One electron on the bare nuclei of H₅NSSi (SMILES N[SiH2]S)

The 8 nuclei of H₅NSSi are fixed by this idealized Z-matrix, in bohr and degrees:
N1
Si2 N1 3.2
S3 Si2 4 N1 104
H4 N1 1.9 Si2 108 S3 −55
H5 N1 1.9 Si2 108 S3 55
H6 Si2 2.8 N1 109 H4 −175
H7 Si2 2.8 N1 109 H4 60
H8 S3 2.55 Si2 96 N1 180
One nonrelativistic electron in ℝ³ has H = −½Δ − Σ Zᵢ/rᵢ in atomic units. We enclose the deepest levels of this ion, H₅NSSi⁴¹⁺.

Bounds are rounded outwards (lower ones down, upper ones up). Percentages come from the printed numbers.

Near a nucleus Z, the other 7 attract by Φ + U₁ + U₂ + …, where the multipole Uₗ has the angular mean square (Mₗrˡ)²/(2l+1), so M₁ is the field. Its 1s level should be near e = −Z²/2 − Φ. Distances are shown rounded, but all sums use them unrounded.
Si2: Φ = 7/3.2 + 16/4 + 2×1/4.20 + 2×1/2.8 + 1/4.96 ≈ 7.580, so e ≈ −105.580. The fields, 1.0 from S3, 0.68 from N1, 0.13 from H6, 0.13 from H7 and 3 more, combine to M₁ = 1.01; M₂ = 0.208 and M₃ = 0.126.
S3: Φ = 7/5.70 + 14/4 + 2×1/5.74 + 1/5.69 + 1/5.55 + 1/2.55 ≈ 5.826, so e ≈ −133.826. The fields, 0.88 from Si2, 0.22 from N1, 0.15 from H8, 0.033 from H7 and 3 more, combine to M₁ = 1.14; M₂ = 0.234 and M₃ = 0.065.

Cutting space into disjoint balls and their exterior, with Neumann conditions, lowers every level. For a nucleus alone in a ball of radius d, the slopes of hydrogen's regular s and p solutions at Zd give floors, in units of Z²: S (d = 1) has its first two levels above −0.501×256 and −0.126×256; Si (d = 0.9) has its first two levels above −0.501×196 and −0.129×196; N (d = 0.7) has no level under −0.508×49; H (d = 0.6) has no level under −2.557. In S3's ball the others attract by at most Σ Z/(distance − 1) ≈ 7/4.70 + 14/3 + 2×1/4.74 + 1/4.69 + 1/4.55 + 1/1.55, which rounds up to 7.7. The exterior's potential is harmonic, so it is lowest on some ball's surface. For each ball, here are that attraction, the floors under its first two levels, and the floor under the potential on its surface.
ball | others | first | second | surface
N1 | 11.1 | −36.0 | – | −21.1
Si2 | 10.2 | −108.4 | −35.5 | −25.8
S3 | 7.7 | −136.0 | −40.0 | −23.7
H4 (the worst H) | 13.4 | −16.0 | – | −15.1
So at most 2 levels lie under ρ = −40, set by S3's second level, and the ground energy is at least −136, against −882 for the united atom. The balls tried give no ρ a full hartree above the 1s levels of N, so those aren't enclosed.

With that count, Temple's lower bound lies about σ²/(−40 − e) under the energy of a trial function with variance σ². A plain 1s has σ² ≈ M₁²/Z² + 9M₂²/2Z⁴ + 45M₃²/Z⁶. The factor 1 + Σ Uₗ(1/(lZ²) + r/((l+1)Z)), over l ≤ L, cancels those multipoles and gains about 9M₁²/4Z⁴ + 15M₂²/2Z⁶ + 525M₃²/8Z⁸.
Si2: σ² ≈ 1.01²/196 + 0.208²/8537 + 0.126²/167323 ≈ 0.0052, and with every remainder bounded it is at most 0.0053, costing 0.0053/65.6 = 8.1×10⁻⁵. Polarizing gains 6.0×10⁻⁵ + 4.3×10⁻⁸ + 7.1×10⁻¹⁰, and leaves σ² ≤ 5.4×10⁻⁶, 1.3×10⁻⁷, 2.7×10⁻⁸ for L = 1, 2, 3.
S3: σ² ≈ 1.14²/256 + 0.234²/14564 + 0.065²/372827 ≈ 0.0051, and with every remainder bounded it is at most 0.0051, costing 0.0051/93.8 = 5.4×10⁻⁵. Polarizing gains 4.5×10⁻⁵ + 2.4×10⁻⁸ + 6.5×10⁻¹¹, and leaves σ² ≤ 4.1×10⁻⁶, 2.7×10⁻⁸, 1.5×10⁻⁸ for L = 1, 2, 3.

Lehmann's method treats the 2 functions together: if (H−λ)(H−ρ) is negative on the span of m of them, m levels lie between λ and ρ. Terms between sites are bounded by Cauchy–Schwarz. This and Ritz's upper bounds take 0.2 s of interval arithmetic. The table has each level's enclosure without polarization, its widths before rounding as L grows, and the best enclosure.
level | near | L=0 | widths at L=1, 2, 3 | best | width/Φ
1 | S3 | [−133.826201, −133.826146] | 4×10⁻⁸, 3×10⁻¹⁰, 1×10⁻¹⁰ | [−133.826191370, −133.826191368] | 3×10⁻⁸%
2 | Si2 | [−105.579971, −105.579890] | 8×10⁻⁸, 2×10⁻⁹, 4×10⁻¹⁰ | [−105.579950294, −105.579950293] | 1×10⁻⁸%

To more digits Si2's e is in [−105.5798902, −105.5798901], so level 2 lies between 6.00×10⁻⁵ and 6.02×10⁻⁵ below it. The balls' −136 was 1.6% too low.